Weighted clusters for the spin-1 bilinear-biquadratic model on the J₁–J₂ body-centred cubic lattice, J = (−1, −0.8), b = 2

Spins 1 sit on the infinite J₁–J₂ body-centred cubic lattice. Its 3D cell has one site (A), and A(1,0,0) is A shifted by (1,0,0) cells. Each cell's seven bonds form two symmetry classes:
class 1, J₁ = −1: A–A(1,0,0), A–A(0,1,0), A–A(0,0,1), A–A(1,1,1) (first neighbours, making a connected net)
class 2, J₂ = −0.8: A–A(1,1,0), A–A(1,0,1), A–A(0,1,1) (second neighbours, making separate nets)
H = Σ J [Sᵢ·Sⱼ + b (Sᵢ·Sⱼ)²] counts each bond once, with b = 2 and ħ = 1. Bound the ground-state energy per site, e.

Bounds are rounded outwards (lower ones down, upper ones up), and a tiny safety margin can shift even round values. Gaps and percentages come from the printed numbers.

Let c₁, c₂ be the means of ⟨S·S⟩ over each class and q₁, q₂ those of ⟨(S·S)²⟩ over each class. Then e = −4c₁ − 2.4 c₂ − 8q₁ − 4.8 q₂. One bond has S·S = −2, −1, 1 at total spin 0, 1, 2, with levels −6, −1, −3 in class 1; −4.8, −0.8, −2.4 in class 2. Term by term, e ≥ −4 × 6 − 3 × 4.8 = −38.4000.

Any state bounds e from above. These repeat a unit along the given cell vectors, perhaps with commuting or disjoint gates on top, so that interval arithmetic can evaluate them on the infinite lattice.
optimized unit | repeated by | e ≤
one unentangled spin | (1,0,0) (0,1,0) (0,0,1) | −25.6 + 10⁻⁶
one 10-site cluster | (2,−1,0) (1,2,0) (1,1,2) | −25.7159
one 10-site cluster joined by three 3-site gates | (2,0,0) (1,2,1) (1,1,3) | −25.7644

For Anderson's cluster bound, spread one cell's total couplings, −4 for c₁, −2.4 for c₂, −8 for q₁ and −4.8 for q₂, over the matching terms in a cluster, to make an operator W. Averaged over its symmetry copies, ⟨W⟩ = e in the ground state, so e ≥ λ for its lowest eigenvalue λ. The weights can be tuned, and other terms added with weights that cancel over equivalent places, since neither changes that average. These are six of 38 clusters tried with tuned weights, each the best trade-off of bound and simplicity in its size range, except V, picked as a weaker contrast:
I, a triangle: A, A(1,0,0), A(0,0,−1)
II, a triangle with two of its 25 neighbours: A, A(1,0,0), A(0,0,−1), A(1,1,0), A(0,−1,−1)
III, a class-2 square with two of its 34 neighbours and one further site: A, A(1,1,0), A(1,0,−1), A(0,−1,−1), A(0,0,−1), A(1,0,0), A(−1,0,−2)
IV, a class-1 bond with six of its 20 neighbours: A, A(1,0,0), A(0,−1,0), A(0,0,−1), A(1,1,0), A(1,0,1), A(0,−1,−1), A(1,1,1)
V, a class-2 square with two of its 34 neighbours and two further sites: A, A(1,1,0), A(1,0,−1), A(0,−1,−1), A(1,0,0), A(0,0,−1), A(2,0,1), A(−1,0,−2)
VI, a class-1 bond with eight of its 20 neighbours: A, A(1,0,0), A(−1,0,0), A(2,0,0), A(0,−1,0), A(0,0,−1), A(1,1,0), A(1,0,1), A(0,−1,−1), A(1,1,1)

The table has certified lower bounds on e, with the number of free weights in brackets. The gap is from a row's best bound to the best trial state's energy, relative to 8.6977, that state's depth below the infinite-temperature energy −256/15.
cluster | sites | bonds by class | equal weights | tuned weights | added pair terms | added four-site terms | gap | seconds
I | 3 | 2+1 | −29.8960 | none free | none free | not run | 48% | <0.1
II | 5 | 6+3 | −28.2796 | −28.2178 (4) | none free | none free | 28% | 0.1
III | 7 | 8+6 | −27.7981 | −27.5351 (6) | none free | −27.5351 (8) | 20% | 0.4
IV | 8 | 13+6 | −27.6622 | −27.4366 (4) | none free | −27.4366 (7) | 19% | 0.6
V | 8 | 8+7 | −27.6616 | −27.5319 (4) | none free | none free | 20% | 0.6
VI | 10 | 15+6 | −27.2829 | −27.0812 (6) | −27.0551 (10) | not run | 15% | 10
On VI, tuned weights close 13% of the gap from −27.2829 and added pair terms 1.7%.

Number the sites of VI from 1 to 10. Each row's terms share its weight evenly.
for | terms | equal weight | mean in a ground state of that W | tuned weight
c₁ | 1–2 | −4/15 | −0.132 | −3.44
c₁ | 1–3, 2–4 | −8/15 | −0.284 | −1.48
c₁ | 1–5, 1–6, 1–10, 2–7, 2–8, 2–9 | −1.6 | −0.200 | −1.29
c₁ | 5–8, 5–9, 6–7, 6–9, 7–10, 8–10 | −1.6 | −0.430 | 2.21
c₂ | 1–7, 1–8, 1–9, 2–5, 2–6, 2–10 | −2.4 | −0.312 | −2.4
q₁ | 1–2 | −8/15 | 2.118 | −4.22
q₁ | 1–3, 2–4 | −16/15 | 2.236 | −2.37
q₁ | 1–5, 1–6, 1–10, 2–7, 2–8, 2–9 | −3.2 | 2.186 | −3.56
q₁ | 5–8, 5–9, 6–7, 6–9, 7–10, 8–10 | −3.2 | 2.410 | 2.15
q₂ | 1–7, 1–8, 1–9, 2–5, 2–6, 2–10 | −4.8 | 2.293 | −4.8
Equal weights let q₁ be 2.118 on 1–2 but 2.410 on the equivalent 5–8. Tuning gives these two terms the weights −4.2 and 0.36, and both means become 2.232 in a mixture of the tuned W's lowest states. For total Sᶻ = 0, 1, 2, 3, 4, W's lowest levels are −27.0831, −27.0831, −26.8896, −26.6662, −26.3121, and no other sector goes below the least of them. With these rounded weights, interval Cholesky factorization proves W ≥ −27.0832, so e ≥ −27.0832. The table's −27.0812 comes from a separate certificate, with the weights tuned to seven decimals.

The best lower bound is the table's entry for VI with added pair terms, whose certificate isn't printed. So −27.0551 ≤ e ≤ −25.7644, which is 0.1644 to 1.4551 below the unentangled state's −25.6.
uncertified mean | optimum of cluster VI | best trial state | difference × coefficient in e
c₁ | −0.2157 | −0.0550 | −0.6428
c₂ | −0.2604 | −0.0349 | −0.5412
q₁ | 2.2129 | 2.0444 | 1.3480
q₂ | 2.2582 | 2.0235 | 1.1266
The last column adds up to 1.2906, which differs from cluster VI's gap of 1.2907 owing to rounding.

Retuning cluster IV, without added terms, at other values of b gives these bounds, beside its uncertified means:
b | e ≥ | c₁ | c₂ | q₁ | q₂
0.5 | −9.6001 | 1.00 | 1.00 | 1.00 | 1.00
1 | −12.8001 | 0.21 | 0.21 | 1.79 | 1.79
1.5 | −20.1170 | −0.30 | −0.27 | 2.30 | 2.27
2.5 | −34.7575 | −0.31 | −0.25 | 2.31 | 2.25
3 | −42.0790 | −0.31 | −0.25 | 2.31 | 2.25
4 | −56.7229 | −0.32 | −0.24 | 2.32 | 2.24
Used as a trial state at another b, the original ground state has energy e + (−4q₁ − 2.4 q₂)(b − 2), which can't be below that row's bound. Since e ≤ −25.7644, b = 4 gives 4q₁ + 2.4 q₂ ≤ (−56.7229 + 25.7644)/(−2) ≤ 15.480 and b = 1 gives 4q₁ + 2.4 q₂ ≥ (−12.8001 + 25.7644)/1 ≥ 12.964.